A conformal image of the disc, of degree 6

The region is the image of |z| < 1 under f = z + z²/2 + z³/3 + z⁴/6 + 2z⁵/15 + z⁶/18. Bound the lowest eigenvalue λ of the continuum −∇² with a hard wall.

Bounds are rounded outwards (lower ones down, upper ones up). Gaps and percentages come from the printed bounds.

Here f′ = 1 + z + z² + 2z³/3 + 2z⁴/3 + z⁵/3. As (1 − z)f′ = 1 − z³/3 − z⁵/3 − z⁶/3 has a positive real part, f is close-to-convex and so one-to-one (Kaplan). Pulled back to the disc, with z = r exp(iθ), the problem is −∇²ψ = λ|f′|²ψ. The area is π(1 + 1/2 + 1/3 + 1/9 + 4/45 + 1/54) ≤ 2.05186π, so with j = 2.4048255…, Faber–Krahn gives λ ≥ j²/2.05186 ≥ 2.818. The trial state 1 − r² gives λ ≤ 1/(1/6 + 1/24 + 1/60 + 1/270 + 2/945 + 1/3024) ≤ 4.327. The torsion function solves −∇²w₁ = |f′|² term by term:

source | term of w₁ | ∫source×w₁/π
1 | (1 − r²)/4 | 199/1008
r² | (1 − r⁴)/16 | 563/8064
r⁴ | (1 − r⁶)/36 | 0.036216
4r⁶/9 | (1 − r⁸)/144 | 0.009905
4r⁸/9 | (1 − r¹⁰)/225 | 0.006726
r¹⁰/9 | (1 − r¹²)/1296 | 0.001218
2r × cos θ | (r − r³)/4 × cos θ | 0.075860
2r³ × cos θ | (r − r⁵)/12 × cos θ | 179/4536
4r⁵/3 × cos θ | (r − r⁷)/36 × cos θ | 0.016216
8r⁷/9 × cos θ | (r − r⁹)/90 × cos θ | 0.007350
4r⁹/9 × cos θ | (r − r¹¹)/270 × cos θ | 0.002664
2r² × cos 2θ | (r² − r⁴)/6 × cos 2θ | 109/4536
4r⁴/3 × cos 2θ | (r² − r⁶)/24 × cos 2θ | 0.009843
4r⁶/3 × cos 2θ | (r² − r⁸)/45 × cos 2θ | 0.006676
4r⁸/9 × cos 2θ | (r² − r¹⁰)/216 × cos 2θ | 0.001611
4r³/3 × cos 3θ | (r³ − r⁵)/12 × cos 3θ | 1/189
4r⁵/3 × cos 3θ | (r³ − r⁷)/30 × cos 3θ | 0.003585
2r⁷/3 × cos 3θ | (r³ − r⁹)/108 × cos 3θ | 0.001296
4r⁴/3 × cos 4θ | (r⁴ − r⁶)/15 × cos 4θ | 19/9450
2r⁶/3 × cos 4θ | (r⁴ − r⁸)/72 × cos 4θ | 0.000722
2r⁵/3 × cos 5θ | (r⁵ − r⁷)/36 × cos 5θ | 1/4536

The last column adds up to m₁ ≤ 0.51814. The disc with the same torsional rigidity πm₁ has a lower level (Kohler-Jobin), so λ ≥ j²/√(8m₁) ≥ 2.8405. Iterate −∇²wₙ₊₁ = |f′|²wₙ exactly, with mₙ = ∫|f′|²wₙ/π and m₀ = area/π. Then wₙ has the energy m₂ₙ₋₁/m₂ₙ, an upper bound, and the variance m₂ₙ₋₂/m₂ₙ − (m₂ₙ₋₁/m₂ₙ)². From below, Payne–Rayner's (∫ψ)² ≥ (4π/λ)∫ψ² gives λ²ⁿ⁺¹ ≥ 4/m₂ₙ, and Temple can use λ₂ ≥ 5.63, twice Faber–Krahn's bound (Krahn–Szegő).

n | m₂ₙ₋₁ | m₂ₙ | variance | Payne–Rayner | Temple | upper | Temple's gap/upper | time so far
1 | 0.518139 | 0.175195 | 2.965 | 2.8369 | 1.848 | 2.958 | 38% | 3 ms
2 | 0.0611281 | 0.0214371 | 0.041 | 2.8456 | 2.836 | 2.8516 | 0.55% | 20 ms
3 | 0.00752472 | 0.00264173 | 0.0014 | 2.8464 | 2.84790 | 2.84841 | 0.018% | 70 ms

The best mixtures of the first two, three and four iterates put λ in [2.8417, 2.8488], [2.848271, 2.848289] and [2.848287, 2.848288]. Against the last upper bound, Faber–Krahn is 1.1% too low, and Kohler-Jobin 0.27%.